Lehmann's bounds on three ¹A′ levels of LiHeH⁴⁺ (isosceles triangle with apex angle 75°, R = 1.25 bohr)

Two electrons move in the continuum around fixed nuclei: He and H are each a distance R from Li, at an angle of 75°, where R = 1.25. In atomic units Ĥ = h₁ + h₂ + 1/r₁₂, with h = −∇²/2 − 2/r_He − 3/r_Li − 1/r_H. Energies omit the nuclear repulsion, 3/1.25 + 6/1.25 + 2/1.522 ≈ 8.514. The point group is Cs, with He at (0.80, 0, 0), Li at (−0.41, −0.31, 0) and H at (−0.39, 0.94, 0). In the sector ¹A′ (totally symmetric), the levels are E₀ ≤ E₁ ≤ …, with each multiplet counted once. Enclose the lowest few together.

Energy bounds are rounded outwards (lower ones and ρ down, upper ones up), and certified gaps are rounded up. Heights above E₀ and their percentages come from the printed bounds.

The states of h below −0.9 are counted by the eigenvalues above 1 of its Birman–Schwinger kernel. Expanding that in 1950 Sturmians, with a bound on the rest, shows that eigenvalue number 30 is at most 0.966, so there are only 29: 19×a′ + 10×a″. Gaussian orbitals |i⟩ approximate those, and 6×a′ + 3×a″ more allow for correlation. Bounds on their residuals prove h ≥ Σ eᵢ|i⟩⟨i| − 0.9(1 − P), where P projects on all 38. These are the main ones used below, with their radius about the centre of charge, their mean inverse distance from each kind of centre (which shows where they sit) and their e:

orbital | √⟨r²⟩ | ⟨1/r_He⟩ | ⟨1/r_Li⟩ | ⟨1/r_H⟩ | e
1a′ | 0.723 | 0.92 | 2.87 | 0.83 | −6.998
2a′ | 1.03 | 2.08 | 1.11 | 0.70 | −4.712
3a′ | 1.25 | 0.77 | 0.93 | 1.42 | −3.549
4a′ | 1.8 | 0.58 | 0.89 | 0.56 | −2.608
5a′ | 1.7 | 0.84 | 0.82 | 0.66 | −2.253
6a′ | 2.0 | 0.71 | 0.61 | 0.66 | −2.082

Without repulsion a configuration has its bare energy, the sum of its e. A state with an electron outside P is only known to lie above −6.998 − 0.9 = −7.898, a ceiling on every bound from these orbitals. Bazley's projection restores part of the repulsion: by Cauchy–Schwarz, 1/r₁₂ is at least the operator that is (Q r₁₂ Q)⁻¹ on a set Q of configurations and 0 elsewhere, so that replacement lowers every level.

Alone in Q, a configuration is lifted by 1/⟨r₁₂⟩, which is less than its true ⟨1/r₁₂⟩, while the others stay at their bare energies. The lowest few are:

sector | configuration | bare | ⟨r₁₂⟩ | bare + 1/⟨r₁₂⟩ | ⟨1/r₁₂⟩
¹A′ | (1a′)² | −6.998 − 6.998 = −13.996 | 0.7683 | −12.69 | 1.79
¹A′ | 1a′ 2a′ | −6.998 − 4.712 = −11.710 | 1.185 | −10.87 | 1.16
¹A′ | 1a′ 3a′ | −6.998 − 3.549 = −10.547 | 1.306 | −9.78 | 0.984
¹A′ | 1a′ 4a′ | −6.998 − 2.608 = −9.606 | 1.641 | −9.00 | 0.847
¹A′ | (2a′)² | −4.712 − 4.712 = −9.424 | 1.079 | −8.50 | 1.30
¹A′ | 1a′ 5a′ | −6.998 − 2.253 = −9.251 | 1.611 | −8.63 | 0.828
¹A′ | 1a′ 6a′ | −6.998 − 2.082 = −9.080 | 2.094 | −8.60 | 0.619

That projection supplies a ρ ≤ Eₙ. Take the lowest n Ritz functions ψ of K correlated Gaussians, with upper bounds λ and residuals r = (Ĥ − λ)ψ. If their matrix of (Ĥ − x)(Ĥ − ρ) has k negative eigenvalues, then at least k levels lie between x and ρ, so Eₙ₋ₖ > x. That is Lehmann's bound. Even with half its kinetic energy, h is certified to stay above −12.2. So with T the electrons' kinetic energy and any s > 0, Ĥ + c ≥ (T + s)/2 for c = 24.4 + s/2. Dividing the product by Ĥ + c gives a weighted bound, in which (ρ + c)μ takes the place of ‖r‖² when x is near λ, for a certified μ ≥ 2⟨r|(T + s)⁻¹|r⟩. For comparison, "one by one" estimates the gap from applying that to single functions from the top down, each taking as its ρ the better of the result for the level above and Bazley's bound on it.

¹A′ has 25·26/2 (a′⊗a′) + 13·14/2 (a″⊗a″) = 416 configurations. With Q made from the lowest orbitals:

orbitals | size of Q | E₀ ≥ | E₁ ≥ | E₂ ≥ | E₃ ≥
1 | 1 | −12.695 | −11.710 | −10.547 | −9.606
2 | 3 | −12.657 | −10.797 | −10.547 | −9.606
3 | 6 | −12.647 | −10.794 | −9.770 | −9.606
4 | 7 | −12.644 | −10.794 | −9.770 | −9.606
6 | 16 | −12.615 | −10.779 | −9.766 | −9.080
9 | 31 | −12.607 | −10.754 | −9.758 | −8.961
13 | 55 | −12.603 | −10.752 | −9.734 | −8.959
29 | 245 | −12.591 | −10.740 | −9.723 | −8.936
33 | 319 | −12.555 | −10.717 | −9.714 | −8.903
38 | 416 | −12.490 | −10.661 | −9.675 | −8.888

Take n = 3, ρ = −8.888, s = 5 and c = 26.9. In brackets is each Ritz value's gap to its weighted lower bound, with both rounded outwards:

K | λ₀ | λ₁ | λ₂ | seconds
12 | −12.299 (1.249) | −10.477 (2.569) | −9.483 (2.842) | 0.3
24 | −12.358 (0.205) | −10.549 (0.840) | −9.584 (1.629) | 0.7
48 | −12.371 (0.059) | −10.575 (0.171) | −9.623 (0.455) | 1.6
96 | −12.3755 (0.0086) | −10.582 (0.033) | −9.632 (0.096) | 4.7
192 | −12.3760 (0.0017) | −10.5832 (0.0046) | −9.633 (0.016) | 14
384 | −12.37619 (0.00021) | −10.58340 (0.00067) | −9.6338 (0.0024) | 60

At K = 384, the certified gaps compare with the estimates from the matrix's diagonal alone:

level | ‖r‖²/(ρ − λ) | unweighted gap | μ(ρ + c)/(ρ − λ) | weighted gap | one by one
E₀ | 0.545/3.48819 ≈ 0.16 | 0.16 | 3.82×10⁻⁵·18.012/3.48819 ≈ 0.00020 | 0.00021 | 0.00035
E₁ | 0.710/1.69540 ≈ 0.42 | 0.43 | 6.17×10⁻⁵·18.012/1.69540 ≈ 0.00066 | 0.00067 | 0.0011
E₂ | 0.668/0.7458 ≈ 0.90 | 0.90 | 9.34×10⁻⁵·18.012/0.7458 ≈ 0.0023 | 0.0024 | 0.0023

level | leading configurations (uncertified) | best enclosure | height above E₀
E₀ | (1a′)² 94% | [−12.37640, −12.37619] | —
E₁ | 1a′ 2a′ 93% | [−10.58407, −10.58340] | [1.79212, 1.79300] (±0.025%)
E₂ | 1a′ 3a′ 95% | [−9.6362, −9.6338] | [2.73999, 2.74260] (±0.048%)